Temple's bound for HeH₄⁵⁺ as an uneven chain

Nuclei 1–5, of charges 2, 1, 1, 1, 1, are fixed on the z axis at 0, 0.5, 1, 2 and 3. An electron in ℝ³, at distances r₁, …, r₅ from them, has H = −½Δ − 2/r₁ − 1/r₂ − 1/r₃ − 1/r₄ − 1/r₅ in atomic units. We enclose its ground energy E from a trial function's mean ⟨H⟩ and variance σ².

Bounds are rounded outwards (lower ones down, upper ones up), and gaps come from the printed numbers. Each basis's ⟨H⟩ and Eckart's numerator are rounded up, and ρ and Eckart's denominator down.

The point group is C∞v, and no two sites are equivalent. The distances, which the sums use unrounded, are
site | to 1 | to 2 | to 3 | to 4 | to 5 | others' charge/distance, summed | ⟨H⟩ in its 1s orbital
1 | 0 | 0.5 | 1 | 2 | 3 | 3.83 | −5.24
2 | 0.5 | 0 | 0.5 | 1.5 | 2.5 | 7.07 | −4.16
3 | 1 | 0.5 | 0 | 1 | 2 | 5.50 | −4.06
4 | 2 | 1.5 | 1 | 0 | 1 | 3.67 | −3.49
5 | 3 | 2.5 | 2 | 1 | 0 | 2.57 | −2.75

The ground state has no node, so the group leaves it unchanged, and all trial functions below are invariant too. If ρ is at most the next level of that symmetry, then ⟨(H−E)(H−ρ)⟩ ≥ 0, so E ≥ ⟨H⟩ − σ²/(ρ − ⟨H⟩) once ⟨H⟩ < ρ. Birman–Schwinger with N Sturmian shells on each of the 5 sites and a bounded tail certifies these floors under the first three such levels:
N | lowest | second | third | time
2 | −6.90 | −4.68 | −4.02 | 20 ms
4 | −6.12 | −4.07 | −3.05 | 20 ms
6 | −5.96 | −3.97 | −2.91 | 30 ms
8 | −5.92 | −3.94 | −2.88 | 50 ms
12 | −5.90 | −3.92 | −2.86 | 0.1 s
20 | −5.884 | −3.913 | −2.849 | 1.3 s
So take ρ = −3.92.

As a first trial function u, add up
−e^(−0.8r₁²) + 10e^(−6r₁²);
8e^(−0.8r₂²) + 8e^(−6r₂²);
−2e^(−0.8r₃²) + 3e^(−6r₃²);
e^(−0.8r₄²) + e^(−6r₄²).
With T = −½Δ and V = T − H, normalized u has ⟨T⟩ = 2.59, ⟨V⟩ = 8.34, ‖Tu‖² = 20.74, 2⟨Tu,Vu⟩ = 68.63 and ⟨V²⟩ = 87.42. So ⟨H⟩ is in [−5.75, −5.74] and σ² = ‖Hu‖² − ⟨H⟩² ≈ 20.74 − 68.63 + 87.42 − 33.00, from unrounded integrals, is at most 6.53, which gives E ≥ −5.75 − 6.53/1.82 ≥ −9.34.

Now give each site Gaussians with exponents 0.15×2.5ʲ, j = 0–31 for s, 1–10 for p, 1–6 for d and 2–4 for f, and keep their combinations of that symmetry; the interval integrals take 9.0 s. Temple uses the Ritz vector, and Lehmann's bound is Temple's maximized over the basis, which grows in j or in angular momentum, whichever gives the smaller σ². The split is the percentage of σ² within 0.05 of a site, from 0.05 to 0.5, and beyond 0.5 (uncertified).
basis | size | ⟨H⟩ | σ² ≤ | split | Temple | Lehmann | its gap/(−E)
s, j≤3 | 20 | −5.716 | 6.36 | 40/52/8 | −9.26 | −7.79 | 35%
s, j≤6 | 35 | −5.874 | 3.19 | 86/14/<1 | −7.51 | −6.64 | 13%
s, j≤10 | 55 | −5.877 | 0.687 | 84/15/1 | −6.23 | −6.07 | 3.3%
s, j≤15 | 80 | −5.8776 | 0.172 | 36/59/5 | −5.966 | −5.943 | 1.1%
sp, j≤15 | 130 | −5.8815 | 0.0642 | 92/7/1 | −5.915 | −5.905 | 0.40%
sp, j≤20 | 155 | −5.88153 | 0.0118 | 58/39/3 | −5.8876 | −5.8865 | 0.085%
spd, j≤20 | 185 | −5.88159 | 0.00615 | 98/1/1 | −5.8848 | −5.8845 | 0.049%
spd, j≤25 | 210 | −5.881598 | 0.000720 | 87/8/5 | −5.88197 | −5.88195 | 0.0060%
spd, j≤31 | 240 | −5.8815982 | 0.000150 | 38/36/26 | −5.881675 | −5.881660 | 0.0011%
spdf, j≤31 | 255 | −5.8815986 | 0.000121 | 42/35/23 | −5.881661 | −5.881654 | 0.00094%
In the last row Temple's bound is 0.000121/1.96 ≈ 6.2×10⁻⁵ under ⟨H⟩, and beats the Sturmian floor −5.884.

Raising the top exponent from 1.4×10⁷ to 1.3×10⁹ divides σ² by 8.5 and lifts Temple's bound by 0.0028, while the unrounded ⟨H⟩ moves by less than 10⁻⁹. A missing cusp costs variance in proportion to (charge × ψ)² at the site. The best ψ has |ψ| = 1.6 at {1}, |ψ| = 1.3 at {2}, |ψ| = 0.75 at {3}, |ψ| = 0.11 at {4} and |ψ| = 0.012 at {5}, which, counting every site, predicts shares of 82%, 14%, 4%, <1% and <1%; within 0.05 of the sites, the row spd, j≤20 has 82%, 14%, 4%, <1% and <1% (rounded to total 100%). In the row s, j≤6, Lehmann's vector cuts Temple's error, measured from −5.8815986, 2.1-fold although only 50% of it is the wanted state; 49% is the last row's second Ritz state, at −3.91.

Leaving out some of the 255 functions moves the two unrounded bounds as follows:
left out | ⟨H⟩ rises by | Lehmann falls by
j>10 | 1.5×10⁻⁵ | 0.14
exponents up to 0.375 | 6.7×10⁻⁵ | 0.00023
p | 0.00073 | 0.014
d | 4.3×10⁻⁵ | 0.0017
f | 4.0×10⁻⁷ | 6.2×10⁻⁶
those on {1} | 0.031 | 0.036
those on {2} | 0.0060 | 0.39
those on {3} | 0.0020 | 0.013
those on {4} | 0.00017 | 0.00029
those on {5} | 2.8×10⁻⁶ | 1.7×10⁻⁵

With ρ = −4.68 from N = 2, Temple's last gap would be 0.00010 in place of 6.2×10⁻⁵. Lehmann's method with two levels under ρ = −2.85 gives E ≥ −5.881634. Its floor for the second level of this symmetry, with the second Ritz value, puts that level in [−3.910978, −3.910932], which is [1.970620, 1.970702] above E. By Eckart's inequality, at most (⟨H⟩ − E)/(ρ − E) ≤ 3.6×10⁻⁵/1.96 ≤ 1.9×10⁻⁵ of the last Ritz vector's squared norm lies outside the true state. Altogether −5.881634 ≤ E ≤ −5.8815986.